Bounds from concavity in the extended Hubbard model on the orthogonal-dimer chain at n = 1

Spin-½ electrons move on an infinite one-dimensional lattice with sites A, B, C and D in each cell. Each cell's bonds, with the far end's cell offset in brackets, are of three types:
  α (sides): A–B, A–C, B–D, C–D
  β (dimers): B–C
  γ (dimers): D–A(1)
Each site has three bonds.

  H = Σ_bonds [−t T_ij + V q_i q_j] + Σ_sites (U/2) q_i²,

with T_ij = Σ_σ (c†_iσ c_jσ + h.c.) and q_i = n_i − 1. Here t = 1, V = 0.5 and U = 2. There is n = 1 electron per site, and e is the ground-state energy per site. What do energy bounds at other values of V prove about w = ⟨∂H/∂V⟩ per site, in any ground state at V = 0.5?

Bounds on e and w are rounded outwards (lower ones down, upper ones up). Gaps come from the printed numbers.

Here w = ⟨q_i q_j on α bonds⟩ + 0.25⟨q_i q_j on β bonds⟩ + 0.25⟨q_i q_j on γ bonds⟩, averaged over equivalent terms. The ground state at V = 0.5 is a trial state at any other V, so e(V) ≤ e(0.5) + (V − 0.5)w. A lower bound at a larger V therefore limits w from below, and one at a smaller V from above.

Lower bounds come from Anderson's argument. In a symmetry-averaged state equivalent terms have equal means, so one cell of H − μ Σ q_i has the same mean as any cluster operator h with the same total coefficient for each type of term. That mean is at least the lowest level of h over all particle numbers. The equivalent sites are A ~ D and B ~ C. The coefficients are optimized on the sites B0 C0 D0 A1, and then on A0 B0 C0 D0 A1 B1 C1 D1, there with T_ij and S_i·S_j allowed on further pairs (S_i the spin at i), in 5 s a point. Sites are named by position, so B1 is site B of cell 1. Upper bounds are from matrix-product states of bond dimension up to 56. The gap between the two is given relative to the energy that the upper bound gains over uncorrelated sites, filled at random so as to minimize just the on-site terms. These have energy 0.

At V = 0.5, with sites numbered from 1 as listed, the coefficients on four sites, at μ = 0.76, round to
  h = −4(T_13 + T_23)/2 − T_12 − T_34 + 2.12 q_3² − 0.12 q_4² + 2(q_1² + q_2²)/2 + 2(q_1 q_3 + q_2 q_3)/2 + 0.5 q_1 q_2 + 0.5 q_3 q_4 − 1.73 q_3 + 0.21 q_4 − 1.52(q_1 + q_2)/2.
With 0, 1, 2, … electrons the lowest levels are about 10.04, 1.64, −4.62, −5.056, −5.054, −5.047, −3.98, −1.04, 3.96. The proved minimum gives e ≥ −5.0560/4 = −1.264. A separate certificate, not shown, has less rounded coefficients, and its own minimum over all particle numbers gives −1.263.

At V = 1, the coefficients on four sites, at μ = 0.73, round to
  h = −4(T_13 + T_23)/2 − T_12 − T_34 + 2 q_3² + 2(q_1² + q_2²)/2 + 4(q_1 q_3 + q_2 q_3)/2 + q_1 q_2 + q_3 q_4 − 1.64 q_3 + 0.18 q_4 − 1.46(q_1 + q_2)/2.
The levels are about 12.92, 2.48, −5.12, −5.502, −5.495, −5.493, −4.44, −0.08, 7.08. The proved minimum gives e ≥ −5.5025/4 ≥ −1.376. A separate certificate with less rounded coefficients gives −1.374.

The table's other lower bounds, including all those on 8 sites, come from separate certificates that are not shown. Unless stated otherwise, what follows uses the better lower bound in each row.
V | lower bound, 4 sites | lower bound, 8 sites | upper bound | gap
0 | −1.167 | −0.984 | – | –
0.125 | −1.190 | −1.002 | – | –
0.25 | −1.214 | −1.024 | −0.982 | 4.3%
0.375 | −1.238 | −1.046 | – | –
0.5 | −1.263 | −1.070 | −1.025 | 4.4%
0.75 | −1.317 | −1.119 | – | –
1 | −1.374 | −1.172 | −1.120 | 4.6%
1.5 | −1.528 | −1.296 | – | –
2 | −1.723 | −1.528 | – | –

The chords from V = 0.5 are:
  to 0: w ≤ (−1.025 + 0.984)/0.5 ≤ −0.082
  to 0.125: w ≤ (−1.025 + 1.002)/0.375 ≤ −0.061
  to 0.25: w ≤ (−1.025 + 1.024)/0.25 ≤ −0.004
  to 0.375: w ≤ (−1.025 + 1.046)/0.125 ≤ 0.168
  to 0.75: w ≥ (−1.119 + 1.025)/0.25 ≥ −0.376
  to 1: w ≥ (−1.172 + 1.025)/0.5 ≥ −0.294
  to 1.5: w ≥ (−1.296 + 1.025) ≥ −0.271
  to 2: w ≥ (−1.528 + 1.025)/1.5 ≥ −0.336
So −0.271 ≤ w ≤ −0.082, from V = 1.5 and 0. The trial state has −0.178 (uncertified). With four sites the range is −0.466 to 0.284. The short chord to 0.75 is not the best, and over so small a step the gap 0.045 amounts to 0.18 in w.

At V = 0.25 the best chords go to 1.5 and 0: w ≥ (−1.296 + 0.982)/1.25 ≥ −0.252 and w ≤ (−0.982 + 0.984)/0.25 ≤ 0.008, against −0.166 in the trial state.
At V = 1 the best chords go to 1.5 and 0: w ≥ (−1.296 + 1.120)/0.5 ≥ −0.352 and w ≤ (−1.120 + 0.984) ≤ −0.136, against −0.203 in the trial state.
These two ranges overlap, so they do not prove that w changes at all. Concavity also fills in the table: e(0.625) is at least the average of −1.070 and −1.119, so at least −1.095, and at most −1.025 + 0.125 × (−0.082) ≤ −1.035.